Casimir bounds for a Heisenberg magnet in a field on an infinite decorated chain of four sites per cell

Site i has spin sᵢ and spin vector Sᵢ (ħ = 1). H is the sum of h over all shifts of the site numbers by multiples of 4. Enclose the ground-state energy per cell, e₀, for
  (a) h = 2S₁·S₄ + 2S₁·S₆ + 2S₂·S₄ + S₃·S₄ + 3S₄·S₆ + S₄·S₇ − 7(S₁ᶻ + S₂ᶻ + S₃ᶻ + S₄ᶻ), with spin 1/2 on sites 1 and 3; 1 on sites 2 and 4
  (b) h = 3S₁·S₄ + 3S₁·S₆ + S₂·S₄ + S₃·S₄ + 3S₄·S₆ + S₄·S₇ − 4(S₁ᶻ + S₂ᶻ + S₃ᶻ + S₄ᶻ), with all spins 1/2

Bounds are rounded outwards (lower ones down, upper ones up). Percentages come from the rounded numbers as printed.

(a) Giving each term its own lowest eigenvalue, e₀ ≥ −37. Larger blocks can do better, and the addition of angular momenta solves some of them. Translates of a term count as the same term.

If the spins of two groups of sites add up to p ≥ q, the scalar product of their spin vectors is at least −q(p + 1). Two groups of sites whose spins add up to p and q have, at total spin S, a scalar product of at least [S(S+1) − p(p+1) − q(q+1)]/2. When a block's field μ equals one of its allowed values of S, S(S+1)/2 − μS is least there. Allowing single bonds to take shares of the field, write h as the sum of the left sides in
  −S₁ᶻ ≥ −1/2
  7(−S₃ᶻ) ≥ −7/2
  2[S₁·S₄ − (3/2)(S₁ + S₄)ᶻ] ≥ 2[(15/4 − 3/4 − 2)/2 − 9/4] = −7/2
  2[S₁·S₆ − (3/2)(S₁ + S₆)ᶻ] ≥ −7/2
  S₆·S₄ ≥ −1·2 = −2
  2[S₆·S₄ − (S₄ + S₆)ᶻ] ≥ 2[(2 − 2·2)/2 − 1] = −4
  2[S₂·S₄ − (S₂ + S₄)ᶻ] ≥ −4
  S₇·S₄ ≥ −(1/2)·2 = −1
  S₃·S₄ ≥ −1
The shared terms add up: −1 − 2·(3/2) − 2·(3/2) = −7 for S₁ᶻ; −2·(3/2) − 2 − 2 = −7 for S₄ᶻ, S₂ᶻ; 1 + 2 = 3 for S₄·S₆. So e₀ ≥ −23.

Allowing stars (a site with some of its neighbours), write h as the sum of the left sides in
  2(−S₃ᶻ) ≥ −1
  (3/2)[S₆·(S₁ + S₄) − (3/2)(S₁ + S₄ + S₆)ᶻ] ≥ (3/2)[(15/4 − 2 − 15/4)/2 − 9/4] = −39/8
  (1/2)[S₆·(S₁ + S₈) − (3/2)(S₁ + S₆ + S₈)ᶻ] ≥ (1/2)[(15/4 − 2 − 15/4)/2 − 9/4] = −13/8
  (1/2)S₆·(S₄ + S₈) ≥ −(1/2)·1·3 = −3/2
  S₄·(S₁ + S₆) − (3/2)(S₁ + S₄ + S₆)ᶻ ≥ (15/4 − 2 − 15/4)/2 − 9/4 = −13/4
  S₄·(S₁ + S₂ + S₃ + S₇) − (5/2)(S₁ + S₂ + S₃ + S₄ + S₇)ᶻ ≥ (35/4 − 2 − 35/4)/2 − 25/4 = −29/4
Here −2 − 1·5 = −7 for S₃ᶻ; 3/2 + 1/2 = 2 for S₁·S₆; 3/2 + 1/2 + 1 = 3 for S₄·S₆; −(3/2)·(3/2) − (1/2)·(3/2) − 1·(3/2) − 1·(5/2) = −7 for S₂ᶻ, S₁ᶻ, S₄ᶻ; 1/2 + 1/2 + 1 = 2 for S₂·S₄; 1 + 1 = 2 for S₁·S₄. So e₀ ≥ −39/2 = −19.5.

Over all pairs of a group with total spin S, Σ Sᵢ·Sⱼ = [S(S+1) − Σ sᵢ(sᵢ+1)]/2. Allowing fully connected groups, write h as the sum of the left sides in
  4(−S₁ᶻ) ≥ −2
  3(−S₃ᶻ) ≥ −3/2
  S₆·S₄ − (S₄ + S₆)ᶻ ≥ (2 − 2·2)/2 − 1 = −2
  S₂·S₄ − (S₂ + S₄)ᶻ ≥ −2
  S₄·(S₂ + S₃ + S₇) − 2(S₂ + S₃ + S₄ + S₇)ᶻ ≥ (6 − 2 − 6)/2 − 4 = −5
  2[S₁·S₄ + S₁·S₆ + S₄·S₆ − (3/2)(S₁ + S₄ + S₆)ᶻ] ≥ 2[(15/4 − 3/4 − 2·2)/2 − 9/4] = −11/2
Here −4 − 2·(3/2) = −7 for S₁ᶻ; −3 − 1·4 = −7 for S₃ᶻ; 1 + 2 = 3 for S₄·S₆; −1 − 1 − 1·2 − 2·(3/2) = −7 for S₂ᶻ, S₄ᶻ; 1 + 1 = 2 for S₂·S₄. So e₀ ≥ −18. Allowing bipartite blocks (two groups with every bond between them) gains nothing.

For an upper bound, take coherent spins in a plane that contains the field, with sites 1 to 4 at 0°, 60°, 30°, 300° from the field in every cell. Each bond gives its coupling times sᵢsⱼ times a cosine, and each site its field term with sᵢ times a cosine. Leaving out any zeros, ⟨h⟩ = 1/2 + 1/2 + 2·(−1/2) + 3·(−1/2) − 7/2 − 7·(1/2) − (7/2)·(√3/2) − 7·(1/2) = −12 − 7√3/4 ≤ −15.0310.

Hence −18 ≤ e₀ ≤ −15.0310, a gap of 20% of the trial energy's depth below the spectrum's mean (at 0).

(b) Term by term, e₀ ≥ −17.

Allowing single bonds to take shares of the field, write h as the sum of the left sides in
  2(−S₃ᶻ) ≥ −1
  2S₁·S₄ ≥ −2·(1/2)·(3/2) = −3/2
  S₁·S₄ − (S₁ + S₄)ᶻ ≥ (2 − 2·(3/4))/2 − 1 = −3/4
  3[S₁·S₆ − (S₁ + S₆)ᶻ] ≥ 3[(2 − 2·(3/4))/2 − 1] = −9/4
  3S₆·S₄ ≥ −3·(1/2)·(3/2) = −9/4
  S₂·S₄ − (S₂ + S₄)ᶻ ≥ −3/4
  S₇·S₄ − (S₄ + S₇)ᶻ ≥ −3/4
  S₃·S₄ − (S₃ + S₄)ᶻ ≥ −3/4
Here −2 − 1 − 1 = −4 for S₃ᶻ; 2 + 1 = 3 for S₁·S₄; −1 − 3 = −4 for S₁ᶻ; −1 − 1 − 1 − 1 = −4 for S₄ᶻ; −3 − 1 = −4 for S₂ᶻ. So e₀ ≥ −10.

Allowing stars, write h as the sum of the left sides in
  −S₃ᶻ ≥ −1/2
  (5/4)[S₁·S₄ − (S₁ + S₄)ᶻ] ≥ (5/4)[(2 − 2·(3/4))/2 − 1] = −15/16
  (11/4)[S₁·S₆ − (S₁ + S₆)ᶻ] ≥ (11/4)[(2 − 2·(3/4))/2 − 1] = −33/16
  (5/4)[S₆·S₄ − (S₄ + S₆)ᶻ] ≥ −15/16
  (1/8)S₁·(S₄ + S₆) ≥ −(1/8)·(1/2)·2 = −1/8
  (1/8)S₆·(S₁ + S₄ + S₈) ≥ −(1/8)·(1/2)·(5/2) = −5/32
  (3/4)S₄·(S₁ + S₆) ≥ −(3/4)·(1/2)·2 = −3/4
  S₄·(S₃ + S₇) − (3/2)(S₃ + S₄ + S₇)ᶻ ≥ (15/4 − 3/4 − 2)/2 − 9/4 = −7/4
  (7/8)S₄·(S₁ + S₂ + S₆) ≥ −(7/8)·(1/2)·(5/2) = −35/32
Here −1 − 1·3 = −4 for S₃ᶻ; 5/4 + 1/8 + 3/4 + 7/8 = 3 for S₁·S₄, S₄·S₆; −5/4 − 11/4 = −4 for S₁ᶻ; −5/4 − 5/4 − 1·(3/2) = −4 for S₄ᶻ; 11/4 + 1/8 + 1/8 = 3 for S₁·S₆; −11/4 − 5/4 = −4 for S₂ᶻ; 1/8 + 7/8 = 1 for S₂·S₄. So e₀ ≥ −133/16 = −8.3125.

Allowing fully connected groups, write h as the sum of the left sides in
  (4/3)(−S₃ᶻ) ≥ −2/3
  (2/3)[S₁·S₆ − (S₁ + S₆)ᶻ] ≥ (2/3)[(2 − 2·(3/4))/2 − 1] = −1/2
  (1/3)S₆·(S₄ + S₈) ≥ −(1/3)·(1/2)·2 = −1/3
  (1/3)[S₄·(S₁ + S₃ + S₇) − 2(S₁ + S₃ + S₄ + S₇)ᶻ] ≥ (1/3)[(6 − 3/4 − 15/4)/2 − 4] = −13/12
  (1/3)[S₄·(S₂ + S₃ + S₇) − 2(S₂ + S₃ + S₄ + S₇)ᶻ] ≥ −13/12
  (1/3)S₄·(S₁ + S₂ + S₃ + S₆ + S₇) ≥ −(1/3)·(1/2)·(7/2) = −7/12
  (5/9)[S₁·S₄ + S₁·S₆ + S₄·S₆] ≥ (5/9)(3/4 − 3·(3/4))/2 = −5/12
  (16/9)[S₁·S₄ + S₁·S₆ + S₄·S₆ − (3/2)(S₁ + S₄ + S₆)ᶻ] ≥ (16/9)[(15/4 − 3·(3/4))/2 − 9/4] = −8/3
Here −4/3 − (1/3)·4 − (1/3)·4 = −4 for S₃ᶻ; 2/3 + 5/9 + 16/9 = 3 for S₁·S₆; −2/3 − (1/3)·2 − (16/9)·(3/2) = −4 for S₁ᶻ, S₂ᶻ; 1/3 + 1/3 + 5/9 + 16/9 = 3 for S₄·S₆, S₁·S₄; 1/3 + 1/3 + 1/3 = 1 for S₂·S₄, S₃·S₄, S₄·S₇; −(1/3)·2 − (1/3)·2 − (16/9)·(3/2) = −4 for S₄ᶻ. So e₀ ≥ −22/3 ≥ −7.3334. Allowing bipartite blocks gains nothing.

For an upper bound, take the state, repeated every four sites, with
  S₄ and S₁ + S₆ (spin 1) coupled to spin 1/2 up, with scalar product −1 and ⟨S₁ᶻ⟩ = ⟨S₆ᶻ⟩ = 1/3, ⟨S₄ᶻ⟩ = −1/6
  S₃ᶻ = 1/2
In a group of sites at its largest spin p, Sᵢ acts as sᵢ/p times the group's spin, and an inner bond gives sᵢsⱼ. The moments follow from a rule: if spins p and q are coupled to total spin S with Sᶻ = S, the first has the mean z component [S(S+1) + p(p+1) − q(q+1)]/(2S + 2). A bond between separate factors of the state gives ⟨Sᵢᶻ⟩⟨Sⱼᶻ⟩. This gives ⟨h⟩ = 3·(−1/2) + 3·(1/4) + (1/3)·(−1/6) + (1/2)·(−1/6) + 3·(−1/2) + (−1/6)·(1/2) − 4 = −233/36 ≤ −6.4722.

Hence −7.3334 ≤ e₀ ≤ −6.4722, a gap of 13% of the trial energy's depth below the spectrum's mean (at 0). A ring of 12 sites gives −6.687 (uncertified).